Two electrons in a box with a barrier, in one dimension

Two electrons (ħ = m = 1) move in the continuum between hard walls at x = ±5, in the potential v(x) = 4χ[−0.5, 0.5], where χ is 1 on its interval and 0 elsewhere. They have the softened Coulomb repulsion w(r) = 0.5/√(r² + 0.25). E is the lowest singlet, and E′ the lowest triplet.

Bounds, including those on w, one-electron levels and Onsager's cost, are rounded outwards (lower ones down, upper ones up). Tabulated gaps come from the printed numbers.

The lowest one-electron levels are:
orbital | free wavenumber | energy to first order in v | certified at least
1 | (1/10)π | 0.049 + 0.793 | 0.205
2 | (1/5)π | 0.197 + 0.026 | 0.212
3 | (3/10)π | 0.444 + 0.743 | 0.815
4 | (2/5)π | 0.790 + 0.097 | 0.850
Dropping w gives E ≥ 2 × 0.205 = 0.410, and w ≥ w(10) ≥ 0.049 raises that to 0.459.

Onsager: w is positive definite, so the two electrons with countercharges 0.6 and 0.6 at −2.75 and 2.75 have energy ≥ 0, self-terms included. In place of their repulsion, v gains 0.6w(|x + 2.75|) + 0.6w(|x − 2.75|), at a cost of ½(2 + 0.6² + 0.6²)w(0) + 0.36w(5.5) ≤ 1.393. The new levels give E ≥ 2 × 0.626 − 1.393 = −0.141, worse than dropping w.

A preliminary trial state gives E ≤ 0.53. Bazley's inequality w ≥ P[P(w + c)⁻¹P]⁻¹P − c holds for any projection P and shift c > 0. If P keeps the orbital products with energy under the cutoff 0.53 + c, all others stay at or above 0.53, and a finite matrix gives the bound. For the orbitals (1,1) alone, ⟨w⟩ ≈ 0.325 would become 1/0.7855 − 1 ≈ 0.273 at c = 1. The cutoff 1.53 keeps seven singlets and gives 0.520. The best trial state's main configurations in the first eight orbitals have these uncertified weights.
orbitals | energy | in that matrix's lowest state | in the best trial state
(1,1) | 2 × 0.205 = 0.410 | 0.5181 | 0.5177
(2,2) | 2 × 0.212 = 0.424 | 0.4800 | 0.4803
(1,3) | 0.205 + 0.815 = 1.020 | 0.0013 | 0.0014
(2,4) | 0.212 + 0.850 = 1.062 | 0.0006 | 0.0006
all others | – | under 0.0005 | under 0.0005

Rayleigh–Ritz gives upper bounds, and gaps are relative to w's effect, 0.110.
c | cutoff | states | lower | upper | gap | time
1 | 1.53 | 7 | 0.52037 | 0.52050 | 0.12% | 20 ms
3 | 3.53 | 20 | 0.520399 | 0.520430 | 0.028% | 20 ms
10 | 10.53 | 75 | 0.520400 | 0.520425 | 0.023% | 30 ms
30 | 30.53 | 232 | 0.520400 | 0.520425 | 0.023% | 70 ms
At the fixed cutoff 10.53, c = 0.5 gives 0.520399, c = 5 gives 0.520400, c = 10 gives 0.520400 and c = 11 gives only the omitted states' 10.53 − 11 = −0.47. Altogether 0.520400 ≤ E ≤ 0.520425. Even without w, the enclosures of the orbital energies would leave a gap of 3.4×10⁻⁵.

The same method encloses the other state.
state | bound without w | main orbitals and weight | lower | upper | minus E
lowest triplet | 0.417 | (1,2), over 99% | 0.520510 | 0.520535 | [0.000085, 0.000135]

Other repulsions give:
w | E | E′ − E
0.05/√(r² + 0.25) | [0.42715, 0.42719] | [0.00124, 0.00132]
0.125/√(r² + 0.25) | [0.44340, 0.44344] | [0.00048, 0.00056]
0.25/√(r² + 0.25) | [0.46935, 0.46939] | [0.00022, 0.00030]
0.75/√(r² + 0.25) | [0.57074, 0.57077] | [0.00003, 0.00009]